Raising a lower bound with T1 and T2 operators, a few at a time: 6 electrons in 5 orbitals of 1,2,4,5-tetrazine

1,2,4,5-tetrazine (C₂H₂N₄, SMILES c1nncnn1, with its heavy atoms numbered from the left). Bond lengths in Å: N3–C4, C4–N5 1.32; N5–N6 1.30. We keep 6 electrons in 5 localized RHF/6-31G orbitals, and freeze the other 36. Filled in the mean field: 1 = σ(C4–N5), 2 = sp(N5), 3 = π(N3–C4–N5). Empty: 4 = π*(C4–N5–N6), 5 = σ*(C4–N5).

Let a_p and b_p remove an up and a down electron from orbital p, and E_pq = a_p†a_q + b_p†b_q. Then H = Σ h_pq E_pq + ½ Σ (pq|rs) (E_pq E_rs − δ_qr E_ps) is defined by these rounded integrals, with h_pq = h_qp and (pq|rs) = (qp|rs) = (rs|pq). Any others are set to zero. That can drop small repulsion integrals. With that and the rounding, this H is only a model of the active space. Energies are in millihartree.
h11 = −3803, h22 = −3092, h33 = −2498, h44 = −2413, h55 = −2439, h12 = −159, h13 = −64, h14 = −1, h15 = 273, h23 = −46, h24 = −1, h25 = 92, h34 = 255, h35 = −6, h45 = 3
(11|11) = 811, (11|22) = 525, (11|33) = 457, (11|44) = 501, (11|55) = 715, (22|22) = 781, (22|33) = 350, (22|44) = 490, (22|55) = 517, (33|33) = 408, (33|44) = 376, (33|55) = 448, (44|44) = 480, (44|55) = 491, (55|55) = 687
(12|12) = 28, (13|13) = 40, (14|14) = 25, (15|15) = 167, (23|23) = 18, (24|24) = 45, (25|25) = 33, (34|34) = 81, (35|35) = 20, (45|45) = 30
(11|13) = 6, (11|15) = −54, (11|23) = 9, (11|25) = −43, (11|34) = −37, (22|12) = 36, (22|13) = 6, (22|15) = −134, (22|23) = 8, (22|25) = 13, (22|34) = −120, (22|45) = 5, (33|12) = −4, (33|13) = 9, (33|15) = 19, (33|23) = 4, (33|25) = −22, (33|34) = 20, (33|45) = 5, (44|12) = 7, (44|13) = 4, (44|15) = −65, (44|23) = 5, (44|25) = −7, (44|34) = −58, (44|45) = 4, (55|13) = 5, (55|15) = −32, (55|23) = 8, (55|25) = −33, (55|34) = −20
(12|15) = −21, (12|25) = −18, (12|34) = −13, (13|14) = −12, (13|23) = 8, (13|24) = −20, (13|35) = 7, (13|45) = 31, (14|23) = −12, (14|24) = 16, (14|35) = 17, (14|45) = −14, (15|25) = −14, (15|34) = 88, (23|24) = −26, (23|35) = −5, (23|45) = 7, (24|35) = 4, (24|45) = −16, (25|34) = −11

E₀ is the lowest energy of this finite-basis H for N↑ = 3 up and N↓ = 3 down electrons. Write u_p = a_p†a_p and d_p = b_p†b_p for the occupations. ⟨H⟩ is linear in the moments, the expectation values of normal-ordered products, which make up the reduced density matrices (RDMs). As H is real, we can take the state to be real, so that a product and its adjoint have the same moment. We also average every state over exchanging up and down, so that ⟨d1⟩ = ⟨u1⟩ and so on. Minimizing ⟨H⟩ over all values of the moments that meet a chosen set of necessary conditions is a semidefinite program, and gives a lower bound (the variational 2-RDM method, or bootstrap).

The N-representability conditions that we impose are:
- Sum rules: ⟨(N↑ − 3)X⟩ = ⟨(N↓ − 3)X⟩ = 0, where X is 1, a_p†a_q or b_p†b_q.
- The square O†O has ⟨O†O⟩ ≥ 0 for every real combination O of the operators in a chosen basis, so that their moment matrix ⟨A†B⟩ is positive semidefinite. It has a block for each way of changing N↑ and N↓, up to exchanging them: a†a (with b†b and 1), a†b, aa, ba, a†a†, a†b†, a and a†. Complete blocks give the P (pair), Q (hole pair) and G (particle–hole) conditions.

For a cubic operator O, the three-body terms cancel in the anticommutator {O†, O} = O†O + OO†, which we take as its square. So ⟨{O†, O}⟩ ≥ 0 is one more condition on the same moments (Erdahl). Cubic operators in the basis get blocks of their own, with entries ⟨{A†, B}⟩. The blocks are a†aa (with b†ba) and b†aa, which if complete give the T2 condition, and aaa and baa, which give T1.

This H is small enough to diagonalize, so we do that first. To make a trial state, we take the main kets of the exact lowest state, and optimize and round their amplitudes. This trial state, which we don't normalize, gives an upper bound. In its kets, pq creates the singlet pair a_p†b_q† + a_q†b_p†, and pp creates a_p†b_p†.
ψ = 1000|11 22 33⟩ − 77|11 22 44⟩ − 61|22 33 55⟩ − 42|11 33 44⟩ − 31|15 22 34⟩ − 20|11 22 34⟩ − 16|11 33 55⟩ + 14|13 22 45⟩ + 11|11 25 34⟩ − 11|22 33 44⟩ − 10|11 22 55⟩ − 10|12 33 55⟩ + 9|22 44 55⟩ + 8|11 22 35⟩ − 5|11 25 33⟩ + 5|12 33 44⟩ − 5|15 22 44⟩ − 4|13 22 44⟩ + 4|15 22 33⟩ + 3|11 22 45⟩ + 3|15 33 44⟩ + 3|33 44 55⟩ − 2|11 24 35⟩ + 2|11 25 44⟩ + 2|11 34 55⟩ + 2|11 44 55⟩ + 2|12 44 55⟩ − 2|13 22 55⟩ + 2|22 33 45⟩
Its energy is U ≈ −11663.397, and its correlation energy, counted from its first ket, is 33. The orbitals hold 1.99, 2.00, 1.98, 0.02 and 0.02 electrons, each rounded separately. By the gap we mean U minus the lower bound, and by a gain or loss a rise or fall of the lower bound. We also use E₀ to judge our progress and decide when to stop.

We start with every linear and quadratic operator in the basis. The bound is then −11664.605.

At each step we look for single operators or small groups that would rule out the current minimizer, and shortlist them, mainly by cheap estimates that use ψ. We try each candidate by solving again, and keep the one that raises the bound most per operator. Those that we show or work through are picked afterwards: the winner, and a sample that favours large gains and violations. Choices are made before rounding, and ties or very near ties are broken arbitrarily. Gains, losses and computed bounds follow from the rounded gaps, so a very small gain or loss shows as zero. Moments, matrix entries, weights and other diagnostics are each rounded from unrounded values, so they can disagree in the last digits, or show as zero when small. Numbers are computed in floating point unless they are called proved. Proved bounds are rounded outwards, and the windows between them come from the printed numbers, as do percentages. By the minimizer we mean the optimal moments, taken near their analytic centre if they aren't unique.

The dual solution is a certificate: it writes ⟨H⟩ as the bound plus nonnegative terms, such as weighted squares. A term's slack is its value in ψ, so the slacks add up to the gap and show where the bound, or ψ, falls short. In a tight certificate, an operator's square can therefore have a large weight only if the operator nearly annihilates ψ. A certificate's split into squares isn't unique, so squares that we quote in different places can come from different splits.

Step 1. The gap is 1.208. We try 25 candidates, and show 6.
Slack in each block or other part of the certificate, leaving out any that rounds to zero: a†a 0.65, a†b 0.16, ba 0.05, a†a† 0.14, a†b† 0.21.
Terms with most slack, taking at most one from each block: the square of a1†a5 + b1†b5 + 0.41 a3†a4 − 0.63 + … with weight 515 has 0.19; the square of a2†a4† + 0.41 a1†a4† + 0.17 a3†a5† + 0.11 a1†a5† + … with weight 266 has 0.07; the square of a5†b5 + 0.72 a1†b1 − 0.44 a1†b5 + 0.43 a4†b4 + … with weight 181 has 0.07.
Gains from some candidates: a4†a5a1, b1†b3a1 and b4†b5a1 → 0.034; b1†a4a1 and b3†a4a3 → 0.008; b4†a5a1 → 0.000; b4†a5a1, b4†a5a2, b4†a4a3 and b5†a5a3 → 0.091; b4†a5a1, b4†a5a2 and b5†a5a3 → 0.049; b1a5a1 and b1a5a2 → 0.020.
A larger group can help where its members can't. So when progress is slow, we may also add many of a block's operators at once, and repeatedly drop those that the certificate needs least. Of the groups along the way that are small enough for one step (never over 14) and keep over 15% of the gain that the pruning starts with, we take the one that gains most per operator. Blocks that are hardly violated or lack fewer than four operators are left out. A dash means that the operators added gain too little to be worth pruning, or that pruning left no such group. In block a†aa the pruning starts from only 64 of the missing operators.
block | lowest eigenvalue if complete | missing operators | gain from all | group left by pruning | its gain | per operator
a†aa | −0.0028 | 175 | 1.143 | u1a5, u3a1, a4†a5a3, u5a1, d1a1, d1a2, d1a5, d3a1, d3a2, b3†b1a3, b4†b3a5, d5a1, b5†b1a5 | 0.170 | 0.013
b†aa | −0.0017 | 50 | 0.936 | b1†a3a1, b1†a4a1, b1†a4a2, b1†a5a3, b2†a4a1, b2†a5a3, b2†a5a4, b3†a5a1, b4†a2a1, b5†a3a2, b5†a5a4 | 0.299 | 0.027
baa | −0.0019 | 50 | 0.751 | b2a2a1, b4a4a1, b5a5a1, b3a3a2, b4a4a2, b4a5a3, b3a5a4, b4a5a4 | 0.207 | 0.026
We keep b1†a3a1, b1†a4a1, b1†a4a2, b1†a5a3, b2†a4a1, b2†a5a3, b2†a5a4, b3†a5a1, b4†a2a1, b5†a3a2 and b5†a5a4.

If a square averages to −v at the minimizer, forcing it up to zero should raise the bound by about kv²/2, where k is its stiffness. A new operator often gains more than that, since it allows other squares too. One extra solve gives the stiffness of every square: 1/k = gᵀ(∇²Φ)⁻¹g, where g is the gradient of that average with respect to the independent moments, and Φ = −μ Σ log det is the interior-point solver's barrier, summed over the blocks and scalar inequalities, at the central path's point with μ = gap/200.

Step 2. The gap is 0.909. We try 30 candidates, and show 8.
The minimizer has ⟨u4⟩ = 0.0132 (0.0117 in ψ) and ⟨a4†b5†b4a5⟩ = 0.0020 (0.0012 in ψ; coefficient 60 in ⟨H⟩, counting every term with this moment). For A = b4a5a1, B = b5a4a1 and C = b5a5a3,
⟨{A†, A}⟩ = 1 − ⟨u1⟩ − ⟨u4⟩ − ⟨u5⟩ + ⟨u1u5⟩ + ⟨u1d4⟩ + ⟨u4d5⟩ = 0.0004
⟨{A†, B}⟩ = ⟨a4†b5†b4a5⟩ = 0.00195, ⟨{B†, B}⟩ = 1 − ⟨u1⟩ − ⟨u4⟩ − ⟨u5⟩ + ⟨u1u4⟩ + ⟨u1d5⟩ + ⟨u4d5⟩ = 0.0037
⟨{A†, C}⟩ = ⟨a1†b4†b5a3⟩ = −0.0021, ⟨{B†, C}⟩ = ⟨a1†a4†a5a3⟩ = −0.0063, ⟨{C†, C}⟩ = 1 − ⟨u3⟩ − 2⟨u5⟩ + ⟨u3u5⟩ + ⟨u3d5⟩ + ⟨u5d5⟩ = 0.011
So O = A − 0.8B − 0.2C has ⟨{O†, O}⟩ = −0.0011, against 0.00048 in ψ.
Adding b5a4a1, b4a5a1 and b5a5a3 would give the enlarged matrix the lowest eigenvalue −0.00062, whose eigenvector's square has stiffness 210000, which suggests a gain of 0.040. They gain 0.033, though none of them helps alone.
Other candidates:
add | lowest eigenvector of the enlarged matrix | eigenvalue −v | eigenvector's square in ψ | k | kv²/2 | gain
b1†a5a4 | 0.7 b1†a4a1 + 0.5 b1†a5a3 + 0.2 b5†a5a4 − 0.022 b1†a5a4 + … | −0.00027 | 0.00019 | 880000 | 0.032 | 0.052
b3†a4a2 | 0.8 b1†a4a2 + 0.5 b2†a4a1 + 0.3 b2†a5a3 + 0.05 b3†a4a2 + … | −0.000018 | 0.00013 | 10000000 | 0.002 | 0.005
b3†a5a3 | 0.5 b1†a5a3 + 0.5 b3†a5a1 + 0.5 b1†a4a1 − 0.08 b3†a5a3 + … | −0.000028 | 0.00018 | 2600000 | 0.001 | 0.004
b4†a4a1 | 0.7 b5†a5a4 − 0.6 b1†a4a1 − 0.1 b2†a5a3 + 0.1 b4†a4a1 + … | −0.000052 | 0.000089 | 2700000 | 0.004 | 0.010
b4†a4a3 | 0.8 b4†a4a3 + 0.4 b1†a4a1 + 0.3 b1†a3a1 + 0.3 b1†a5a3 + … | −0.00063 | 0.00015 | 190000 | 0.038 | 0.045
b5†a4a1 | 0.6 b1†a3a1 + 0.6 b1†a4a1 + 0.3 b5†a4a1 − 0.3 b2†a4a1 + … | −0.00035 | 0.00027 | 410000 | 0.025 | 0.047
b5†a5a3 | 0.5 b5†a5a3 − 0.4 b1†a3a1 − 0.4 b5†a5a4 − 0.4 b1†a5a3 + … | −0.00043 | 0.00013 | 440000 | 0.041 | 0.044
We keep b1†a5a4, which takes two electrons from π*(C4–N5–N6) and σ*(C4–N5) and puts one into σ(C4–N5). The new certificate has b1†a5a4 in the square of b1†a4a1 + 0.86 b1†a5a3 + 0.66 b5†a5a4 − 0.022 b1†a5a4 + …, with weight 162.

Step 3. The gap is 0.857. We try 30 candidates, and show 11.
Terms with most slack: the square of a1†a5 + b1†b5 + 0.54 a3†a4 − 0.74 + … with weight 414 has 0.19; the square of b1†a4a1 + 0.97 b1†a4a2 + 0.57 b1†a5a3 − 0.5 b3†a5a1 + … with weight 170 has 0.07.
(a) For A = b1†a3a1, B = b5†a4a1, C = b1†a4a1 and D = b1†a5a4,
⟨{A†, A}⟩ = ⟨u1⟩ + ⟨u1u3⟩ − ⟨u1d1⟩ − ⟨u1d3⟩ = 0.001832
⟨{A†, B}⟩ = −⟨a1†b4†b3a5⟩ = −0.00468, ⟨{B†, B}⟩ = ⟨u5⟩ + ⟨u1u4⟩ − ⟨u1d5⟩ − ⟨u4d5⟩ = 0.0128
⟨{A†, C}⟩ = ⟨u1a3†a4⟩ − ⟨d1a3†a4⟩ = −0.00031, ⟨{B†, C}⟩ = ⟨a1†a5⟩ − ⟨d1a1†a5⟩ − ⟨d4a1†a5⟩ = −0.00136, ⟨{C†, C}⟩ = ⟨u1⟩ + ⟨u1u4⟩ − ⟨u1d1⟩ − ⟨u1d4⟩ = 0.0040
⟨{A†, D}⟩ = ⟨a1†a3†a5a4⟩ = 0.0313, ⟨{B†, D}⟩ = ⟨a1†b1†b5a5⟩ = −0.064, ⟨{C†, D}⟩ = ⟨d1a1†a5⟩ − ⟨u4a1†a5⟩ = 0.005, ⟨{D†, D}⟩ = ⟨u1⟩ − ⟨u1d4⟩ − ⟨u1d5⟩ + ⟨u4u5⟩ = 0.98
So O = A + 0.3B + 0.2C − 0.01D has ⟨{O†, O}⟩ = −0.00012, against 0.00037 in ψ.
Adding b5†a4a1 would give eigenvalue −0.00026 and stiffness 530000, so we expect 0.018. It gains 0.039.
(b) The minimizer has ⟨u4⟩ = 0.0131 (0.0117 in ψ). For A = b4a5a1 and B = b5a4a1,
⟨{A†, A}⟩ = 1 − ⟨u1⟩ − ⟨u4⟩ − ⟨u5⟩ + ⟨u1u5⟩ + ⟨u1d4⟩ + ⟨u4d5⟩ = 0.00032
⟨{A†, B}⟩ = ⟨a4†b5†b4a5⟩ = 0.00171, ⟨{B†, B}⟩ = 1 − ⟨u1⟩ − ⟨u4⟩ − ⟨u5⟩ + ⟨u1u4⟩ + ⟨u1d5⟩ + ⟨u4d5⟩ = 0.0039
So O = A − 0.4B has ⟨{O†, O}⟩ = −0.00042, against 0.00024 in ψ.
Adding b5a4a1 and b4a5a1 would give eigenvalue −0.00036 and stiffness 250000, so we expect 0.016. They gain 0.016, though neither helps alone.
(c) The minimizer has ⟨u4d4⟩ = 0.0094 (0.0079 in ψ). For A = b4†a4a3 and B = b1†a3a1,
⟨{A†, A}⟩ = ⟨u4⟩ + ⟨u3u4⟩ − ⟨u3d4⟩ − ⟨u4d4⟩ = 0.00028
⟨{A†, B}⟩ = ⟨a1†b4†b1a4⟩ = −0.00120, ⟨{B†, B}⟩ = ⟨u1⟩ + ⟨u1u3⟩ − ⟨u1d1⟩ − ⟨u1d3⟩ = 0.0018
So O = A + 0.5B has ⟨{O†, O}⟩ = −0.00047, against 0.000069 in ψ.
Adding b4†a4a3 would give eigenvalue −0.00050 and stiffness 230000, so we expect 0.029. It gains 0.035.
Gains from other candidates: b3†a3a1 → 0.009; b4†a3a1 → 0.004; b4†a4a1, b5†a5a1 and b5†a5a2 → 0.041; b4†a3a2 → 0.006; b4†a5a2 → 0.008; b4†a5a4 → 0.007; b5†a5a3 → 0.027; b4a2a1, b5a4a1 and b4a5a1 → 0.020.
We keep b5†a4a1, which takes two electrons from σ(C4–N5) and π*(C4–N5–N6) and puts one into σ*(C4–N5). Since b5†a4a1 takes an electron from the nearly empty π*(C4–N5–N6), and its adjoint puts an electron into the nearly full σ(C4–N5), both nearly annihilate ψ, and its square averages to only 0.012 there. The new certificate has b5†a4a1 in the square of b5†a5a4 − 0.57 b1†a3a1 + 0.39 b3†a5a1 − 0.35 b1†a4a1 − 0.2 b5†a4a1 + …, with weight 259, and its cross terms with b5†a4a1 supply −36 of the coefficient −216 of ⟨d1a1†a5⟩ in ⟨H⟩.

Step 4. The gap is 0.818. We try 30 candidates, and show 9.
The minimizer has ⟨u4⟩ = 0.0131 (0.0117 in ψ) and ⟨a4†b5†b4a5⟩ = 0.0018 (0.0012 in ψ; coefficient 60 in ⟨H⟩). For A = b4a5a1 and B = b5a4a1,
⟨{A†, A}⟩ = 1 − ⟨u1⟩ − ⟨u4⟩ − ⟨u5⟩ + ⟨u1u5⟩ + ⟨u1d4⟩ + ⟨u4d5⟩ = 0.00032
⟨{A†, B}⟩ = ⟨a4†b5†b4a5⟩ = 0.00183, ⟨{B†, B}⟩ = 1 − ⟨u1⟩ − ⟨u4⟩ − ⟨u5⟩ + ⟨u1u4⟩ + ⟨u1d5⟩ + ⟨u4d5⟩ = 0.0038
So O = A − 0.4B has ⟨{O†, O}⟩ = −0.00054, against 0.00024 in ψ.
Adding b5a4a1 and b4a5a1 would give eigenvalue −0.00046 and stiffness 260000, so we expect 0.028. They gain 0.022, though neither helps alone.
Other candidates:
add | eigenvector | −v | in ψ | k | kv²/2 | gain
b1†a4a3 | 0.7 b1†a4a2 + 0.4 b2†a4a1 − 0.3 b1†a4a3 + 0.3 b5†a5a4 + … | −0.000044 | 0.00012 | 1200000 | 0.001 | 0.003
b2†a4a3 | 0.8 b1†a4a2 + 0.5 b2†a4a1 + 0.3 b2†a5a3 − 0.09 b2†a4a3 + … | −0.000017 | 0.00012 | 12000000 | 0.002 | 0.004
b3†a5a2 | 0.5 b3†a5a1 + 0.4 b5†a5a4 + 0.4 b2†a4a1 + 0.3 b3†a5a2 + … | −0.00011 | 0.000086 | 1600000 | 0.010 | 0.023
b3†a4a3 | 0.8 b3†a4a3 − 0.4 b1†a3a1 − 0.2 b3†a5a1 + 0.2 b5†a5a4 + … | −0.00037 | 0.00013 | 250000 | 0.017 | 0.021
b4†a5a1 | 0.5 b4†a5a1 + 0.5 b1†a3a1 + 0.5 b1†a4a1 + 0.3 b1†a4a2 + … | −0.00018 | 0.00013 | 660000 | 0.011 | 0.026
b4†a4a3 | 0.8 b4†a4a3 + 0.5 b1†a3a1 + 0.2 b5†a5a4 + 0.2 b1†a4a1 + … | −0.00055 | 0.000082 | 240000 | 0.036 | 0.040
b5†a3a1 | 0.6 b1†a4a1 + 0.4 b1†a5a3 + 0.4 b1†a4a2 − 0.014 b5†a3a1 + … | −0.00010 | 0.000083 | 6900000 | 0.035 | 0.035
b5†a5a3 | 0.5 b5†a5a4 − 0.4 b5†a5a3 + 0.3 b1†a5a3 − 0.3 b2†a5a3 + … | −0.00010 | 0.000078 | 970000 | 0.005 | 0.011
We keep b4†a4a3, which takes two electrons from π(N3–C4–N5) and π*(C4–N5–N6) and puts one into π*(C4–N5–N6).

Step 5. The gap is 0.778. We try 32 candidates.
As a check, we then solve for each operator not yet in block b†aa, with these gains: b1†a2a1 → 0.000; b1†a5a1 → 0.008; b1†a3a2 → 0.008; b1†a5a2 → 0.001; b1†a4a3 → 0.007; b2†a2a1 → 0.000; b2†a3a1 → 0.001; b2†a5a1 → 0.002; b2†a3a2 → 0.011; b2†a4a2 → 0.016; b2†a5a2 → 0.001; b2†a4a3 → 0.007; b3†a2a1 → 0.008; b3†a3a1 → 0.013; b3†a4a1 → 0.007; b3†a3a2 → 0.005; b3†a4a2 → 0.011; b3†a5a2 → 0.022; b3†a4a3 → 0.012; b3†a5a3 → 0.009; b3†a5a4 → 0.032; b4†a3a1 → 0.006; b4†a4a1 → 0.011; b4†a5a1 → 0.031; b4†a3a2 → 0.010; b4†a4a2 → 0.003; b4†a5a2 → 0.006; b4†a5a3 → 0.025; b4†a5a4 → 0.007; b5†a2a1 → 0.000; b5†a3a1 → 0.044; b5†a5a1 → 0.003; b5†a4a2 → 0.017; b5†a5a2 → 0.000; b5†a4a3 → 0.002; b5†a5a3 → 0.026.
The best of these is also the best of our candidates. We keep b5†a3a1, which takes two electrons from σ(C4–N5) and π(N3–C4–N5) and puts one into σ*(C4–N5).

Step 6. The gap is 0.734. We try 30 candidates, and show 7.
The minimizer has ⟨u4d4⟩ = 0.0087 (0.0079 in ψ) and ⟨u3d4⟩ = 0.0060 (0.0055 in ψ). For A = b4†a4a3 and B = b5†a5a3,
⟨{A†, A}⟩ = ⟨u4⟩ + ⟨u3u4⟩ − ⟨u3d4⟩ − ⟨u4d4⟩ = 0.00052
⟨{A†, B}⟩ = −⟨a4†b5†b4a5⟩ = −0.00173, ⟨{B†, B}⟩ = ⟨u5⟩ + ⟨u3u5⟩ − ⟨u3d5⟩ − ⟨u5d5⟩ = 0.0043
So O = A + 0.4B has ⟨{O†, O}⟩ = −0.00018, against 0.00013 in ψ.
Adding b5†a5a3 would give eigenvalue −0.00030 and stiffness 410000, so we expect 0.018. It gains 0.026.
Other candidates:
add | eigenvector | −v | in ψ | k | kv²/2 | gain
b3†a3a1 | 0.7 b5†a5a4 − 0.5 b1†a4a1 − 0.3 b3†a5a1 − 0.2 b3†a3a1 + … | −0.000083 | 0.000075 | 1600000 | 0.006 | 0.017
b3†a4a3 | 0.8 b3†a4a3 − 0.4 b3†a5a1 − 0.3 b1†a4a2 − 0.2 b2†a4a1 + … | −0.00021 | 0.000082 | 420000 | 0.009 | 0.016
b3†a5a4 | 0.8 b5†a5a4 + 0.5 b4†a4a3 + 0.2 b1†a5a3 − 0.011 b3†a5a4 + … | −0.00011 | 0.000033 | 4000000 | 0.024 | 0.035
b4†a4a2 | 0.7 b1†a4a2 + 0.5 b4†a4a3 + 0.4 b5†a5a4 − 0.09 b4†a4a2 + … | −0.000031 | 0.000089 | 3900000 | 0.002 | 0.005
b4†a5a3 | 0.8 b5†a5a4 + 0.4 b4†a4a3 − 0.2 b1†a4a1 − 0.1 b4†a5a3 + … | −0.00010 | 0.000071 | 3300000 | 0.017 | 0.028
b5a4a1, b4a5a1 | 0.9 b4a5a1 − 0.4 b5a4a1 | −0.00024 | 0.00020 | 380000 | 0.011 | 0.010
We keep b3†a5a4, which takes two electrons from π*(C4–N5–N6) and σ*(C4–N5) and puts one into π(N3–C4–N5).

Step 7. The gap is 0.699. We try 31 candidates, and show 7.
Slack by part: a†a 0.33, a†b 0.07, ba 0.02, a†a† 0.06, a†b† 0.10, b†aa 0.12.
The minimizer has ⟨u1d4⟩ = 0.0102 (0.0095 in ψ) and ⟨u4d5⟩ = 0.0029 (0.0025 in ψ). For A = b4†a5a1, B = b4†a5a2, C = b3†a4a1 and D = b5†a4a1,
⟨{A†, A}⟩ = ⟨u4⟩ + ⟨u1u5⟩ − ⟨u1d4⟩ − ⟨u4d5⟩ = 0.00056
⟨{A†, B}⟩ = ⟨u5a1†a2⟩ − ⟨d4a1†a2⟩ = 0.00173, ⟨{B†, B}⟩ = ⟨u4⟩ + ⟨u2u5⟩ − ⟨u2d4⟩ − ⟨u4d5⟩ = 0.0064
⟨{A†, C}⟩ = −⟨a3†b5†b4a4⟩ = 0.00087, ⟨{B†, C}⟩ = 0, ⟨{C†, C}⟩ = ⟨u3⟩ + ⟨u1u4⟩ − ⟨u1d3⟩ − ⟨u3d4⟩ = 0.010
⟨{A†, D}⟩ = −⟨a4†b4†b5a5⟩ = −0.00190, ⟨{B†, D}⟩ = 0, ⟨{C†, D}⟩ = ⟨a3†a5⟩ − ⟨d1a3†a5⟩ − ⟨d4a3†a5⟩ = 0.0001, ⟨{D†, D}⟩ = ⟨u5⟩ + ⟨u1u4⟩ − ⟨u1d5⟩ − ⟨u4d5⟩ = 0.012
So O = A − 0.3B − 0.1C + 0.1D has ⟨{O†, O}⟩ = −0.00024, against 0.00030 in ψ.
Adding b3†a4a1, b4†a5a1 and b4†a5a2 would give eigenvalue −0.00048 and stiffness 350000, so we expect 0.040. They gain 0.070, and separately they gain 0.008, 0.045 and 0.008.
Other candidates:
add | eigenvector | −v | in ψ | k | kv²/2 | gain
b3†a4a2 | 0.8 b1†a4a2 + 0.4 b2†a4a1 + 0.3 b4†a4a3 + 0.08 b3†a4a2 + … | −0.000046 | 0.000082 | 7200000 | 0.008 | 0.014
b3†a4a3 | 0.9 b3†a4a3 − 0.3 b3†a5a1 − 0.2 b2†a4a1 + 0.2 b5†a5a4 + … | −0.00037 | 0.000035 | 450000 | 0.031 | 0.042
b4†a3a1 | 0.7 b1†a4a1 + 0.4 b3†a5a1 + 0.4 b4†a4a3 + 0.008 b4†a3a1 + … | −0.000058 | 0.000079 | 3700000 | 0.006 | 0.010
b4†a5a1 | 0.7 b4†a5a1 + 0.4 b1†a4a1 + 0.2 b1†a3a1 + 0.2 b5†a4a1 + … | −0.00026 | 0.00019 | 460000 | 0.016 | 0.045
b5†a5a3 | 0.7 b4†a4a3 + 0.5 b5†a5a3 − 0.3 b5†a5a4 − 0.2 b1†a5a3 + … | −0.00032 | 0.000089 | 430000 | 0.022 | 0.030
b5a4a1, b4a5a1 | 0.9 b4a5a1 − 0.4 b5a4a1 | −0.00027 | 0.00020 | 390000 | 0.014 | 0.011
We keep b4†a5a1, which takes two electrons from σ(C4–N5) and σ*(C4–N5) and puts one into π*(C4–N5–N6). Since b4†a5a1 takes an electron from the nearly empty σ*(C4–N5), and its adjoint puts an electron into the nearly full σ(C4–N5), both nearly annihilate ψ, and its square averages to only 0.0009 there. The new certificate has b4†a5a1 in the square of b1†a4a1 − 0.7 b5†a5a4 + 0.65 b1†a4a2 + 0.5 b4†a5a1 + 0.3 b2†a5a3 + …, with weight 251, and its cross terms with b4†a5a1 supply −75 of the coefficient −80 of ⟨a1†b2†b4a3⟩ in ⟨H⟩.

Step 8. The gap is 0.654. We try 32 candidates, and show 6.
The minimizer has ⟨u3d4⟩ = 0.0060 (0.0055 in ψ). For A = b3†a4a3, B = b1†a5a3 and C = b3†a5a4,
⟨{A†, A}⟩ = ⟨u3⟩ + ⟨u3u4⟩ − ⟨u3d3⟩ − ⟨u3d4⟩ = 0.00026
⟨{A†, B}⟩ = −⟨a1†b4†b5a3⟩ = 0.00191, ⟨{B†, B}⟩ = ⟨u1⟩ − ⟨u1d3⟩ − ⟨u1d5⟩ + ⟨u3u5⟩ = 0.0107
⟨{A†, C}⟩ = ⟨d3a3†a5⟩ − ⟨u4a3†a5⟩ = 0.0074, ⟨{B†, C}⟩ = −⟨a1†b4†b3a3⟩ = 0.000, ⟨{C†, C}⟩ = ⟨u3⟩ − ⟨u3d4⟩ − ⟨u3d5⟩ + ⟨u4u5⟩ = 0.98
So O = A − 0.2B − 0.01C has ⟨{O†, O}⟩ = −0.00013, against 0.000064 in ψ.
Adding b3†a4a3 would give eigenvalue −0.00027 and stiffness 750000, so we expect 0.027. It gains 0.037.
Other candidates:
add | eigenvector | −v | in ψ | k | kv²/2 | gain
b3†a4a1 | 0.8 b4†a4a3 + 0.4 b1†a4a1 + 0.3 b1†a5a3 + 0.07 b3†a4a1 + … | −0.000036 | 0.000070 | 3800000 | 0.002 | 0.005
b3†a5a3 | 0.7 b4†a4a3 + 0.4 b1†a4a1 + 0.3 b1†a5a3 − 0.09 b3†a5a3 + … | −0.000027 | 0.000060 | 3400000 | 0.001 | 0.003
b4†a5a2 | 0.8 b4†a5a1 − 0.5 b4†a4a3 − 0.2 b4†a5a2 + 0.2 b5†a4a1 + … | −0.00013 | 0.000089 | 1300000 | 0.011 | 0.017
b5†a5a3 | 0.7 b4†a4a3 + 0.5 b5†a5a3 − 0.2 b5†a5a4 + 0.2 b2†a5a3 + … | −0.00022 | 0.000073 | 580000 | 0.014 | 0.020
b5a4a1, b4a5a1 | 0.9 b4a5a1 − 0.3 b5a4a1 | −0.00021 | 0.00018 | 480000 | 0.011 | 0.009
We keep b3†a4a3, which takes two electrons from π(N3–C4–N5) and π*(C4–N5–N6) and puts one into π(N3–C4–N5). The new certificate has b3†a4a3 in the square of b3†a5a1 − 0.58 b3†a4a3 + 0.23 b2†a5a3 + 0.22 b1†a5a3 + …, with weight 321, and its cross terms with b3†a4a3 supply 81 of the coefficient 124 of ⟨a1†b4†b5a3⟩ in ⟨H⟩.

Step 9. The gap is 0.617. We try 31 candidates, and show 10.
add | eigenvector | −v | in ψ | k | kv²/2 | gain
b2†a3a2 | 0.5 b4†a4a3 + 0.5 b1†a3a1 − 0.3 b5†a5a4 + 0.2 b2†a3a2 + … | −0.000032 | 0.000029 | 2700000 | 0.001 | 0.005
b2†a5a2 | 0.6 b1†a4a2 + 0.4 b2†a4a1 + 0.4 b3†a5a1 + 0.3 b2†a5a2 + … | −0.000039 | 0.000086 | 1200000 | 0.001 | 0.003
b3†a2a1 | 0.6 b3†a5a1 − 0.5 b4†a5a1 − 0.4 b1†a4a1 + 0.1 b3†a2a1 + … | −0.000062 | 0.000081 | 1900000 | 0.004 | 0.010
b3†a4a1 | 0.5 b1†a4a1 − 0.5 b3†a4a3 + 0.4 b1†a5a3 + 0.08 b3†a4a1 + … | −0.000054 | 0.000062 | 3100000 | 0.005 | 0.009
b3†a4a2 | 0.8 b1†a4a2 + 0.4 b2†a4a1 + 0.3 b4†a4a3 + 0.09 b3†a4a2 + … | −0.000055 | 0.000079 | 8600000 | 0.013 | 0.021
b3†a5a2 | 0.7 b3†a5a1 + 0.4 b5†a5a4 + 0.4 b3†a5a2 + 0.3 b2†a5a3 + … | −0.00012 | 0.000063 | 1300000 | 0.009 | 0.023
b4†a3a1 | 0.6 b3†a4a3 − 0.5 b3†a5a1 − 0.4 b1†a4a1 − 0.01 b4†a3a1 + … | −0.000090 | 0.000053 | 2800000 | 0.011 | 0.024
b4†a4a1 | 0.6 b1†a4a1 − 0.5 b3†a4a3 + 0.4 b1†a5a3 − 0.2 b4†a4a1 + … | −0.000071 | 0.000088 | 780000 | 0.002 | 0.005
b5†a5a3 | 0.5 b5†a5a3 − 0.4 b5†a5a4 + 0.3 b4†a4a3 − 0.3 b1†a3a1 + … | −0.00013 | 0.000040 | 1100000 | 0.009 | 0.017
b5a4a1, b4a5a1 | b4a5a1 − 0.3 b5a4a1 | −0.000077 | 0.00017 | 690000 | 0.002 | 0.002
We keep b4†a3a1, which takes two electrons from σ(C4–N5) and π(N3–C4–N5) and puts one into π*(C4–N5–N6).

Step 10. The gap is 0.593. We try 44 candidates, and show 7.
Gains from some candidates: b2†a4a2 → 0.009; b3†a4a2 → 0.015; b3†a5a2 → 0.017; b3†a5a3 → 0.003; b5†a5a3 → 0.016; b4a2a1, b5a4a1 and b4a5a1 → 0.004; b5a4a1, b1a5a1 and b4a5a1 → 0.001.
We again add many operators at once and prune them. In block a†aa the pruning starts from only 64 of the missing operators.
block | lowest eigenvalue if complete | missing operators | gain from all | group left by pruning | its gain | per operator
a†aa | −0.0011 | 175 | 0.528 | – | – | –
b†aa | −0.00076 | 31 | 0.321 | b2†a3a1, b3†a2a1, b3†a3a1, b3†a3a2, b3†a4a2, b4†a4a1, b4†a3a2, b4†a5a2, b4†a5a3, b5†a2a1, b5†a5a1, b5†a5a2 | 0.174 | 0.015
baa | −0.00064 | 50 | 0.227 | – | – | –
We keep b3†a5a2, which takes two electrons from sp(N5) and σ*(C4–N5) and puts one into π(N3–C4–N5).

Step 11. The gap is 0.576. We try 32 candidates, and show 6.
add | eigenvector | −v | in ψ | k | kv²/2 | gain
b1†a3a2 | 0.5 b1†a3a1 + 0.4 b1†a4a2 + 0.4 b4†a4a3 − 0.08 b1†a3a2 + … | −0.000028 | 0.000041 | 20000000 | 0.008 | 0.012
b3†a3a1 | 0.5 b3†a4a3 − 0.5 b1†a4a1 − 0.3 b3†a3a1 − 0.3 b1†a5a3 + … | −0.00015 | 0.00016 | 180000 | 0.002 | 0.005
b3†a4a1, b4†a5a2, b4†a5a4 | 0.7 b4†a5a1 − 0.5 b4†a5a4 − 0.3 b5†a5a4 + 0.2 b3†a4a1 + … | −0.00029 | 0.00010 | 120000 | 0.005 | 0.017
b5†a4a2 | 0.6 b1†a4a2 − 0.6 b5†a5a4 + 0.3 b1†a3a1 + 0.09 b5†a4a2 + … | −0.000054 | 0.000043 | 7500000 | 0.011 | 0.023
b5†a5a3 | 0.5 b5†a5a3 − 0.4 b5†a5a4 + 0.4 b2†a5a3 + 0.3 b2†a4a1 + … | −0.00014 | 0.000041 | 1100000 | 0.011 | 0.016
b5a4a1, b4a5a1 | b4a5a1 − 0.3 b5a4a1 | −0.000038 | 0.00017 | 780000 | 0.001 | 0.001
We keep b5†a4a2, which takes two electrons from sp(N5) and π*(C4–N5–N6) and puts one into σ*(C4–N5).

Step 12. The gap is 0.553. We try 31 candidates, and show 7.
Terms with most slack: the square of a1†a5 + b1†b5 + 0.59 a3†a4 − 0.75 + … with weight 380 has 0.17; the square of b1†a4a2 + 0.85 b1†a4a1 − 0.52 b3†a5a1 + 0.31 b2†a4a1 + … with weight 372 has 0.06.
add | eigenvector | −v | in ψ | k | kv²/2 | gain
b1†a5a1, b4†a5a2, b4†a5a4 | 0.7 b4†a5a1 + 0.4 b1†a5a1 − 0.4 b4†a5a4 − 0.2 b4†a5a2 + … | −0.00037 | 0.00014 | 79000 | 0.005 | 0.017
b2†a4a2 | 0.6 b2†a4a2 + 0.5 b1†a4a2 + 0.3 b5†a5a4 + 0.3 b2†a4a1 + … | −0.00015 | 0.000035 | 860000 | 0.010 | 0.016
b3†a3a1 | 0.6 b3†a4a3 − 0.5 b1†a4a1 − 0.4 b3†a3a1 − 0.3 b1†a5a3 + … | −0.00018 | 0.00018 | 150000 | 0.002 | 0.006
b3†a4a2 | 0.8 b1†a4a2 + 0.4 b2†a4a1 + 0.3 b4†a4a3 + 0.07 b3†a4a2 + … | −0.000036 | 0.000049 | 13000000 | 0.008 | 0.014
b4†a5a4 | 0.5 b5†a5a4 − 0.5 b4†a5a1 − 0.5 b1†a3a1 + 0.2 b4†a5a4 + … | −0.000061 | 0.00010 | 870000 | 0.002 | 0.005
b5†a5a3 | 0.5 b5†a5a3 − 0.5 b1†a3a1 + 0.4 b4†a4a3 + 0.3 b2†a5a3 + … | −0.00012 | 0.000027 | 1200000 | 0.009 | 0.017
b5a4a1, b4a5a1 | b4a5a1 − 0.3 b5a4a1 | −0.000037 | 0.00017 | 810000 | 0.001 | 0.001
We keep b5†a5a3, which takes two electrons from π(N3–C4–N5) and σ*(C4–N5) and puts one into σ*(C4–N5). The new certificate has b5†a5a3 in the square of b3†a5a1 − 0.94 b1†a4a1 − 0.87 b1†a3a1 + 0.65 b5†a5a3 + 0.27 b2†a5a3 + …, with weight 127, and its cross terms with b5†a5a3 supply −45 of the coefficient −88 of ⟨d3a2†a5⟩ in ⟨H⟩.

In tables, O combines the new operators, and perhaps some already in the basis, so that its square has a negative average at the minimizer.

Steps 13 and 14, showing only what we keep:
step | gap | add | O | ⟨{O†, O}⟩ | in ψ | gain
13 | 0.536 | b2†a4a2 | b2†a4a2 + 0.8 b1†a4a2 + 0.4 b2†a4a1 + 0.2 b5†a5a4 − 0.02 b5†a3a2 | −0.00012 | 0.00011 | 0.018
14 | 0.518 | b4†a5a2 | b4†a5a1 − 0.7 b4†a4a3 − 0.3 b4†a5a2 + 0.25 b5†a4a1 − 0.01 b4†a3a1 + 0.006 b3†a5a4 | −0.000065 | 0.00017 | 0.017

At step 9 we also tried adding many operators at once and pruning them, but got no better small group. At step 3 we also tried adding many operators at once and pruning them. Along the way we also measured b4†a4a3 and b5†a4a1 together, which would have gained 0.079. That is more per operator than our choice, but we passed them over for gaining too little in all. With 24 operators added, the bound is −11663.898 and the gap is 0.501. We stop here to keep the program small.

To judge what completing one block would gain, we can add up kv²/2 over the negative eigenvectors that it would have at the last minimizer:
block | lowest eigenvalue | Σ kv²/2 | gain
a†aa | −0.0012 | 1.1 | 0.436
b†aa | −0.00085 | 0.19 | 0.229
aaa | 0 | 0 | 0.000
baa | −0.00071 | 0.13 | 0.193
Completing every cubic block would leave a gap of 0.065.

To see which of the first 13 choices still matter, we take each out of the final basis in turn:
operators | gain when added | loss if removed now
b1†a3a1, b1†a4a1, b1†a4a2, b1†a5a3, b2†a4a1, b2†a5a3, b2†a5a4, b3†a5a1, b4†a2a1, b5†a3a2, b5†a5a4 | 0.299 | 0.597
b1†a5a4 | 0.052 | 0.032
b5†a4a1 | 0.039 | 0.039
b4†a4a3 | 0.040 | 0.060
b5†a3a1 | 0.044 | 0.046
b3†a5a4 | 0.035 | 0.043
b4†a5a1 | 0.045 | 0.025
b3†a4a3 | 0.037 | 0.016
b4†a3a1 | 0.024 | 0.022
b3†a5a2 | 0.017 | 0.028
b5†a4a2 | 0.023 | 0.027
b5†a5a3 | 0.017 | 0.025
b2†a4a2 | 0.018 | 0.027

The sum-of-squares certificate for the conditions that we chose, rounded to rational numbers and verified in exact arithmetic, proves E₀ ≥ −11663.898. These are some of its main squares:
weight | operator | slack
414 | a1†a5 + 0.86 b1†b5 + 0.6 a3†a4 − 0.63 + … | 0.15
521 | b5†a5a4 + 0.39 b1†a5a3 − 0.31 b1†a3a1 + 0.13 b3†a5a2 + … | 0.01
490 | b1†a4a2 + 0.45 b2†a4a1 + 0.35 b1†a4a1 − 0.32 b3†a5a1 + … | 0.05
372 | b1†a4a1 + 0.55 b1†a5a3 − 0.24 b5†a5a3 − 0.22 b2†a4a1 + … | 0.02
224 | b3†a5a1 − 0.38 b1†a3a1 + 0.34 b2†a5a3 + 0.29 b2†a4a1 + … | 0.02
175 | b1†a3a1 − 0.62 b5†a5a3 − 0.37 b2†a4a2 − 0.23 b3†a4a3 + … | 0.01

With the trial state, we have proved −11663.898 ≤ E₀ ≤ −11663.396, a window of 0.502, or 1.5% of ψ's correlation energy. Our earlier diagonalization gave E₀ ≈ −11663.419, so the lower bound is off by 0.479 and the upper by 0.023.